¹⁰⁴Sn in the d5/2–g7/2–s1/2–d3/2–h11/2 shell model with a quadrupole force, spin 5

¹⁰⁴Sn is modelled as four neutrons outside an inert ¹⁰⁰Sn core, in the finite basis of the orbits 1d5/2, 0g7/2, 2s1/2, 1d3/2 and 0h11/2 at ε = 0, 0.2, 2.4, 2.6 and 3 MeV. They interact only through the force −0.02 MeV·(r₁r₂/b²)² P₂(cos θ₁₂) between distinct nucleons, for oscillator orbitals of length b. Bound E, the lowest of the 340 levels with spin I = 5 and either parity.

Bounds are rounded outwards (lower ones down, upper ones up). Gaps come from the printed numbers.

Some diagonal elements of the interaction V, in MeV:
d5/2–d5/2, J = 0, 2, 4: −0.138, −0.014, 0.069
d5/2–g7/2, J = 1…6: −0.122, −0.062, 0.023, 0.062, 0.065, −0.052
d5/2–s1/2, J = 2, 3: −0.022, 0.112
g7/2–g7/2, J = 0, 2, 4, 6: −0.144, −0.067, 0.048, 0.048
g7/2–s1/2, J = 3, 4: 0, 0
s1/2–s1/2, J = 0: 0
Between J = 0 pairs in d5/2, g7/2, s1/2, d3/2, h11/2, V ≈ [−0.138, −0.012, −0.194, −0.042, 0; −0.012, −0.144, 0, −0.131, 0; −0.194, 0, 0, −0.158, 0; −0.042, −0.131, −0.158, −0.121, 0; 0, 0, 0, 0, −0.207].

Average over all determinants of (d5/2)⁴. Pair counts times means of the unrounded V are 6·0.028 for d5/2–d5/2. With Σε = 0, this centroid, taken without regard to spin, is 0.17.

H is the sum over 6 pairs of V + (ε₁ + ε₂)/3, whose lowest eigenvalues are at least −0.164 (J = 0⁺), −0.067 (J = 1⁺), −0.063 (J = 2⁺) and −0.020 (J = 0⁺). So E ≥ 6·(−0.164) ≥ −0.99. By Yang's bound one pair state holds at most 4·30/(2·32) = 15/8 pairs, so filling the multiplets gives E ≥ (15/8)·(−0.164) + (33/8)·(−0.067) ≥ −0.59.

Minimizing ⟨H⟩ over two-body density matrices that obey necessary conditions gives a lower bound. Coupled to good angular momentum, the matrix has 160 entries, with ⟨I²⟩ = 30 (which fixes the spin only on average). D, Q and G require ⟨O†O⟩ ≥ 0 for O = aa, a†a† and a†a, and T1 and T2 require ⟨O†O + OO†⟩ ≥ 0 for a†a†a† and a†a†a, in blocks labelled by the rank and parity of O. Where a row's optimum clearly violates a block not yet imposed, one is named.
conditions | blocks, largest size | E ≥ | gap | violated eigenvalue | time
D | 17, 9 | −0.523 | 149% | G(1⁺): −0.68 | 50 ms
DQ | 34, 9 | −0.522 | 149% | G(1⁺): −0.67 | 90 ms
DG | 37, 14 | −0.098 | 37% | T2(1/2⁺): −0.11 | 0.2 s
DQG | 54, 14 | −0.098 | 37% | T2(1/2⁺): −0.11 | 0.2 s
+T1 | 81, 37 | −0.096 | 36% | T2(1/2⁺): −0.13 | 0.9 s
+T2 | 112, 118 | −0.027 | 18% | – | 15 s
From above, diagonalization in the better parity sector (835 states, 50 ms) gives 0.042. So −0.027 ≤ E ≤ 0.042 MeV, with the lower bound from the +T2 row, whose own certificate isn't printed. Gaps to that upper bound are shares of 0.379 MeV, the depth of V's lowest eigenvalue.

In the trial state, the DQG certificate's squares make up its gap of 0.140 MeV (G 64%, D 36%). Of its 20 G blocks, these matter most. Listed, from unrounded values, are the lowest eigenvalue at the DQ optimum, the MeV lost if the block is dropped, and its squares' value in the trial state.
block | eigenvalue | loss | value
(1⁺) | −0.67 | 0.14 | 0.01
(0⁺) | 0.00 | 0.027 | 0.02
(2⁺) | −0.10 | 0.018 | 0.02
(3⁺) | −0.58 | 0.015 | 0.04

The orbits' occupations (uncertified), and the number of pairs in the fullest J = 0 state:
optimum | d5/2 | g7/2 | s1/2 | d3/2 | h11/2 | pairs
DQ | 3.00 | 0.96 | 0.03 | 0.004 | <0.001 | 3.31
DQG | 2.29 | 1.70 | 0.01 | 0.01 | <0.001 | 0.94
+T1 | 2.15 | 1.83 | 0.01 | 0.01 | <0.001 | 0.86
+T2 | 2.46 | 1.52 | 0.01 | 0.01 | <0.001 | 0.71
diagonalization | 2.92 | 1.07 | 0.01 | 0.004 | 0 | 0.35

The lowest level of each of these spins, with the same H, has these two lower bounds and upper bound:
I | DQG | +T2 | E ≤
0 | −0.21 | −0.15 | −0.13
1 | −0.22 | −0.16 | 0.18
2 | −0.21 | −0.15 | −0.05
3 | −0.19 | −0.13 | 0.06
4 | −0.15 | −0.08 | 0.10
5 | −0.10 | −0.03 | 0.05
6 | −0.04 | 0.04 | 0.14
These figures can't order I = 1, 2 or 3 against I = 0. Above the I = 0 level, I = 5 lies at 0.10 to 0.20, I = 4 lies at 0.05 to 0.25 and I = 6 lies at 0.17 to 0.29 MeV.